The 3pπ level of C⁵⁺ beside an antiproton at R = 1 bohr

An electron in ℝ³ has H = −½Δ − 6/r_A + 1/r_B in atomic units, with A and B fixed 1 apart. In ξ = r_A+r_B and η = r_B−r_A, 3pπ has axial angular momentum m = 1, one node in ξ and no node in η. We enclose the 3pπ eigenvalue E.

Bounds are rounded outwards (lower ones down, upper ones up). Gaps and percentages come from the printed numbers, unless stated otherwise.

At R = 0 the level is the 3p state of charge 5, at −25/18. At large R, 3pπ becomes A's n = 3 parabolic state with n₁ = 1, n₂ = 0, at −2.

With E = −2p², 2r_Ar_B(H−E) splits into
X = −∂(ξ²−1)∂ + 1/(ξ²−1) + p²(ξ²−1) − 5ξ on ξ > 1 and Y = −∂(1−η²)∂ + 1/(1−η²) + p²(1−η²) − 7η on |η| < 1.
Let α be X's second eigenvalue, and β Y's lowest. Both grow with p, and they cancel at the p of 3pπ. So any p and λ with α ≥ λ ≥ −β prove E ≥ −2p², and the reverse inequalities prove the reverse.

For a lower bound take p = 0.885 and λ = −0.5, and put ν = 5/2p = 500/177 and x = 1.77(ξ−1). Expand in Laguerre functions, f = √x e^(−x/2) Σ cₖLₖ⁽¹⁾(x), whose squared norms go as the binomials C(k+1,1). X is the diagonal 3.54(k+1) − ν(ν−1) − 5, plus D†D with D = x d/dx + x/2 − 323/177, minus 0.885/(x+3.54). D†D is a sum of squares that link neighbouring k. The last term is −1/4 plus more squares, since f²x/(x+3.54) is the minimum of (f−d)² + xd²/3.54 over a second series d with coefficients dₖ. Dropping the squares that reach k ≥ 3 can only lower X + 0.5. It leaves a diagonal tail ≥ 4.25 and this form, exact in the proof and rounded here:
−6.365c₀² − 5.650c₁² + 2.145c₂² + (1.325c₀ + 2c₁)² + 2(0.3249c₁ + 3c₂)² + 0.25(c₀ − d₀)² + 0.5(c₁ − d₁)² + 0.75(c₂ − d₂)² + 0.1412(d₀ − d₁)² + 0.4237(d₁ − d₂)².
Gaussian elimination, here and below on the exact form, gives the pivots 0.391 (d₀), −4.52 (c₀), 1.02 (d₁), 0.314 (c₁), 0.827 (d₂), 8.22 (c₂). Each negative one counts an eigenvalue under λ, and with one negative pivot, α ≥ −0.5.

On series Σ (2l+1)uₗPₗ⁽¹⁾(η) of associated Legendre functions, Y − 0.5 has the form Σ C(l+1,2)[(2l+1)(l²+l−7.5)uₗ² + 7(l+2)(uₗ−uₗ₊₁)² + 0.783225(l+2)(l+3)(uₗ−uₗ₊₂)²/(2l+3)]. Dropping the squares that reach l ≥ 5 leaves a tail ≥ 22.5 and this symmetric 4×4 band matrix:
l | diagonal | to l+1 | to l+2 | pivot
1 | 6.380 | −21 | −1.880 | 6.38
2 | 89.21 | −84 | −6.713 | 20.1
3 | 484.9 | −210 | – | 79.4
4 | 1342 | – | – | 613
With no negative pivot, β ≥ 0.5 and E ≥ −2(0.885)² ≥ −1.567.

For an upper bound keep every square, but set the coefficients with k ≥ 3 or l ≥ 5 to zero, which can only raise α and β. At p = 0.875, λ = −0.6 and ν = 20/7, X + 0.6 gives
−6.456c₀² − 5.912c₁² + 1.632c₂² + (1.357c₀ + 2c₁)² + 2(0.3571c₁ + 3c₂)² + 3(−0.6429c₂)² + 0.25(c₀ − d₀)² + 0.5(c₁ − d₁)² + 0.75(c₂ − d₂)² + 0.1429(d₀ − d₁)² + 0.4286(d₁ − d₂)² + 0.8571d₂²,
with pivots 0.393 (d₀), −4.52 (c₀), 1.02 (d₁), 0.170 (c₁), 1.54 (d₂), −8.39 (c₂), so α < −0.6. Y − 0.6 gives Σ C(l+1,2)[(2l+1)(l²+l−7.6)uₗ² + 7(l+2)(uₗ−uₗ₊₁)² + 0.765625(l+2)(l+3)(uₗ−uₗ₊₂)²/(2l+3)], which is about −28 at (u₁, u₂, u₃, u₄) = (16, 5, 1, 0). So β < 0.6 and E < −1.531.

Keeping N Laguerre and L Legendre terms, and tuning p, gives these bounds on E. The spreads are the distances between the two bounds on α, and on β, at the true p.
N | L | α spread | β spread | lower | upper | gap/(−E) | time
0 | 0 | – | – | −4.16 | none | – | 6 ms
3 | 2 | 0.01 | 3 | −2.16 | −1.48 | 44% | 8 ms
3 | 4 | 0.01 | 0.02 | −1.5522 | −1.5465 | 0.37% | 8 ms
4 | 6 | 0.001 | 1×10⁻⁵ | −1.54759 | −1.54738 | 0.014% | 10 ms
5 | 6 | 0.0002 | 1×10⁻⁵ | −1.547479 | −1.547447 | 0.0021% | 9 ms
6 | 6 | 3×10⁻⁵ | 1×10⁻⁵ | −1.5474636 | −1.5474562 | 0.00048% | 9 ms
8 | 8 | 2×10⁻⁶ | 9×10⁻¹⁰ | −1.54745845 | −1.54745816 | 1.9×10⁻⁵% | 9 ms
10 | 8 | 1×10⁻⁷ | 9×10⁻¹⁰ | −1.547458283 | −1.547458260 | 1.5×10⁻⁶% | 10 ms
The first row, with no squares, solves 8p + 2.5/p − 6.25/p² = 10.25. With long cuts but one whole group of squares omitted, the bound is −2.74 without 7(1−η) (77% too low), −2.05 without D†D (32% too low), −1.66 without p²(1−η²) (7.3% too low) and −1.565 without the differences of the dₖ (1.1% too low).

Uncertified, the eigenfunctions of X and Y for 3pπ have ⟨ξ⟩ = 2.832, ⟨ξ²⟩ = 11.14, ⟨η⟩ = 0.491 and ⟨η²⟩ = 0.345. So ⟨1/r_A⟩ = 2(2.832 + 0.491)/(11.14 − 0.345) = 0.616, ⟨1/r_B⟩ = 2(2.832 − 0.491)/(11.14 − 0.345) = 0.434. Their unrounded values give ⟨−½Δ⟩ = 1.71 and, by the virial theorem, dE/dR = −0.17.

Going through the united atom's n = 3 shell, cuts that reach a gap of 0.01% before rounding give:
level | ξ, η nodes | p | N | L | E
3sσ | 2, 0 | 0.90 | 6 | 6 | [−1.6200, −1.6198]
3pσ | 1, 1 | 0.84 | 3 | 7 | [−1.4249, −1.4248]
3pπ | 1, 0 | 0.88 | 5 | 5 | [−1.5476, −1.5474]
3dσ | 0, 2 | 0.80 | 3 | 7 | [−1.2826, −1.2824]
3dπ | 0, 1 | 0.83 | 3 | 6 | [−1.3878, −1.3875]
3dδ | 0, 0 | 0.86 | 2 | 5 | [−1.4738, −1.4736]
This proves 3sσ < 3pπ < 3dδ < 3pσ < 3dπ < 3dσ.